Is there a gap in a weighted Fredkin chain?

Each site of an infinite chain has the states |u⟩, |d⟩, and H = Σhᵢ, where hᵢ acts on 3 consecutive sites as P₁ + P₂, with orthogonal projectors on
P₁: 2|udu⟩ − |uud⟩
P₂: 2|dud⟩ − 3|udd⟩
Bound Δ, the infimum of the positive spectrum over all finite defects and domain walls between zero-energy states.

All bounds are rounded outwards (lower ones down, upper ones up). The percentage width comes from the printed bounds, as does the percentage after “at least”, which is rounded down.

The moves conserve the count N(d). Up to period 3, the repeating patterns on which no term acts are u and d.

Upper bounds. H maps a finite defect in such patterns only to other shapes and positions of it, and any positive level among these is at least Δ (z is the Bloch phase per step, tried at ±1). A search of hundreds of defects for low levels gave these examples:
- …uuu d uuu… only hops, in steps of 1. On it 5H = 5 − 2z − 2z⁻¹. At z = 1 this is 1/5.
- …ddd u ddd… only hops, in steps of 1. On it 13H = 13 − 6z − 6z⁻¹. At z = 1 this is 1/13.

On 4 sites, h₁+h₂ splits the strings on which it acts into connected classes:
uuud uudu uduu: [[1,−2,0], [−2,5,−2], [0,−2,4]]/5, eigenvalues 0, 3/5, 7/5
uudd udud: [[58,−56], [−56,72]]/65, characteristic polynomial 65x² − 130x + 16, eigenvalues (65 − 7√65)/65, (65 + 7√65)/65
uddu duud dudu: [[45,0,−30], [0,13,−26], [−30,−26,72]]/65, characteristic polynomial x(65x² − 130x + 49), eigenvalues 0, (65 − 4√65)/65, (65 + 4√65)/65
uddd dudd ddud: [[9,−6,0], [−6,13,−6], [0,−6,4]]/13, eigenvalues 0, 7/13, 19/13

On 5 sites, h₁+h₂+h₃ has these classes:
uuuud uuudu uuduu uduuu: [[1,−2,0,0], [−2,5,−2,0], [0,−2,5,−2], [0,0,−2,4]]/5, characteristic polynomial x(x − 1)(25x² − 50x + 17), eigenvalues 0, (5 − 2√2)/5, 1, (5 + 2√2)/5
uuudd uudud uuddu uduud ududu: [[58,−56,0,0,0], [−56,85,0,−26,0], [0,0,58,0,−56], [0,−26,0,65,−26], [0,0,−56,−26,124]]/65, eigenvalues 0.118, 0.358, 0.969, 2.06, …
uuddd ududd uddud duudd dudud: [[58,−56,0,0,0], [−56,117,−30,0,0], [0,−30,65,0,−30], [0,0,0,58,−56], [0,0,−30,−56,92]]/65, eigenvalues 0.111, 0.333, 0.962, 2.13, …
udduu duuud duudu duduu: [[45,0,0,−30], [0,13,−26,0], [0,−26,65,−26], [−30,0,−26,72]]/65, characteristic polynomial x(x − 1)(325x² − 650x + 193), eigenvalues 0, (65 − 2√429)/65, 1, (65 + 2√429)/65
udddu duddu dduud ddudu: [[45,−30,0,0], [−30,65,0,−30], [0,0,13,−26], [0,−30,−26,72]]/65, characteristic polynomial x(x − 1)(845x² − 1690x + 457), eigenvalues 0, (65 − 2√485)/65, 1, (65 + 2√485)/65
udddd duddd ddudd dddud: [[9,−6,0,0], [−6,13,−6,0], [0,−6,13,−6], [0,0,−6,4]]/13, characteristic polynomial x(x − 1)(169x² − 338x + 97), eigenvalues 0, (13 − 6√2)/13, 1, (13 + 6√2)/13

A short certificate, checked exactly, is M = 0.41{h₁,h₂} + 0.45{h₂,h₃} + 0.14{h₃,h₄} + 0.7{h₁,h₃} + 0.3{h₂,h₄} + {h₁,h₄} + ΣᵢΣ_P aᵢ(P) Pᵢ ≥ 0, where h = ΣP:
projector | a₁, a₂, a₃, a₄ | 1 − Σa
P₁ | 0.13, 0.35, 0.37, 0.09 | 0.06
P₂ | 0.2, 0.4, 0.27, 0.07 | 0.06
The anticommutators have total weight 1 at each distance up to 3, as in H², and farther terms commute and have products ≥ 0. So the translates of M add up to at most H² − 0.06H, and Δ ≥ 0.06.

Lower bounds. Let εₘ be the least nonzero level of m consecutive terms with open ends. Terms more than 2 apart commute, so their products are ≥ 0, and ‖h‖ ≤ 1. Squaring the block and adding its translates, as Knabe did, then gives Δ ≥ (mεₘ − 2²)/(m − 2), which no length below makes positive. More flexibly, a semidefinite program makes Σᵢⱼhᵢhⱼ/(m − |i − j|) − γΣhᵢ/m + Y⊗1 − 1⊗Y ≥ 0 on the block, where Y acts on the excited states of m − 1 terms, within each class of strings that they connect. Over all translates Y cancels and only distant products are missing, so H² ≥ γH and Δ ≥ γ.
m | largest matrix | εₘ ≥ | in the class of | unknowns in Y | γ | seconds
3 | 5 | 0.1109 | uuddd | 12 | fails (≈ −0.096) | 0.02
4 | 9 | 0.0988 | uudddd | 54 | 0.0769230 | 0.05
5 | 14 | 0.0916 | uuddddd | – | not run | 0.01
6 | 28 | 0.0869 | uudddddd | – | not run | 0.02
7 | 48 | 0.0838 | uuddddddd | – | not run | 0.05
8 | 90 | 0.0817 | uudddddddd | – | not run | 0.08
9 | 165 | 0.0802 | uuddddddddd | – | not run | 0.3

What mattered at m = 4. Each version of that inequality is limited by a worst block state (uncertified), whose products at distance 0, 1, … add up to about the best γ, in units of its energy. With Y = 0 it has <1, 6, 41, 53% of its energy on successive terms, whereas Y forces equal shares.
version | % of its energy in the leading parts of h | products by distance | γ
Y = 0 | P₂: 56, P₁: 44 | 1.000, −0.921, −0.304, 0.003 | none
no products beyond distance 2 | P₂: 99, P₁: 1 | 1.000, −0.657, −0.388 | none
full | P₂: 100 | 1.0000, −0.9231, ≈0, ≈0 | 0.0769230

So 0.0769230 ≤ Δ ≤ 1/13, a width of under 0.001% of the upper bound. The level ε₉ exceeds Δ by at least 4.2%.